A Delsarte–Yudin test of the axes through an eigenspace embedding of the affine polar graph VO⁻(4, 5) as a ground state of 1/(r² + 1) on ℝP¹⁰³

N = 625 undirected axes in ℝ¹⁰⁴ act as classical particles. Two at an angle θ have the distance r = sin θ. The energy E sums 1/(r² + 1) over all 195000 pairs, and E₀ is its minimum. The candidate is the axes through the vertices of the affine polar graph VO⁻(4, 5), which is distance-regular with intersection array {104, 100; 1, 20}, projected on the eigenspace −21 of its adjacency matrix and normalized.

Bounds are rounded outwards (lower ones down, upper ones up). Unlike other decimals, differences from a bound (also as percentages) use its printed value.

A vertex has 104, 520 others at graph distances 1, 2. The eigenvalue equation for the inner products t_i at distance i reads 104t₁ = −21, 1 + 3t₁ + 100t₂ = −21t₁, so they are −21/104, 1/26. Their squares sum to 625/104 over all vertices, which confirms the dimension 625/(625/104) = 104. For axes these inner products are squared.

With t = cos²θ, a pair has f(t) = 1/(2 − t). The zonal polynomials of ℝP¹⁰³ are P₁ = (104t − 1)/103, P₂ = (3816t² − 212t + 1)/3605, P₃ = (88704t³ − 11880t² + 324t − 1)/77147, … Decimals are calculated from unrounded values, and then rounded.
t | partners n | f | P₁ | P₂ | P₃
1/676 | 520 | 676/1351 | −11/1339 | 7937/41184962 | −7.0828×10⁻⁶
441/10816 | 104 | 10816/21191 | 337/10712 | −0.00036062 | −1.9790×10⁻⁵
So E/N = ½ Σ n f = 156.637304. The candidate's structure factors S_k = 1 + Σ n P_k are S₁ = 0, S₂ = 1.0627, S₃ = 0.99426, so it's a 1-design. Any configuration's S_k are sums of squares, and for h = Σ c_k P_k,
2E/N = 625c₀ − h(1) + Σ n (f − h) + Σ_(k≥1) c_k S_k.
A bound needs h ≤ f and c₁, c₂, … ≥ 0.

Interpolating f at its own 1/676, 1/676, 441/10816, 441/10816 gives Newton coefficients 676/1351, 0.250370233, 0.127790309, 0.0652248589, and h = 0.502438669 + 0.254715262 P₁ + 0.12628213 P₂ + 0.0567268915 P₃. It proves E₀/N ≥ 156.54200, and misses the candidate by (c₂S₂ + c₃S₃)/2 ≈ 0.0953.

With S₁ = 0 the 624 partners have the mean t = 521/64896, so Jensen's inequality suggests a tangent nearby. At t = 1/100, f = 100/199 and f′ = 10000/39601, so the tangent is h = 258650/514813 + (128750/514813) P₁. The slack f − h = (10000/39601)(t − 1/100)²/(2 − t) is nonnegative on [0, 1). Hence E₀/N ≥ (625c₀ − h(1))/2 = (625 × 258650/514813 − 29800/39601)/2, and
156.62857 ≤ E₀/N ≤ 156.63731.

These bounds differ by 0.00874, which is 7.0% of the 0.124 saved over random positions. Of the slack, 27.3% comes from t = 1/676 and 72.7% from t = 441/10816.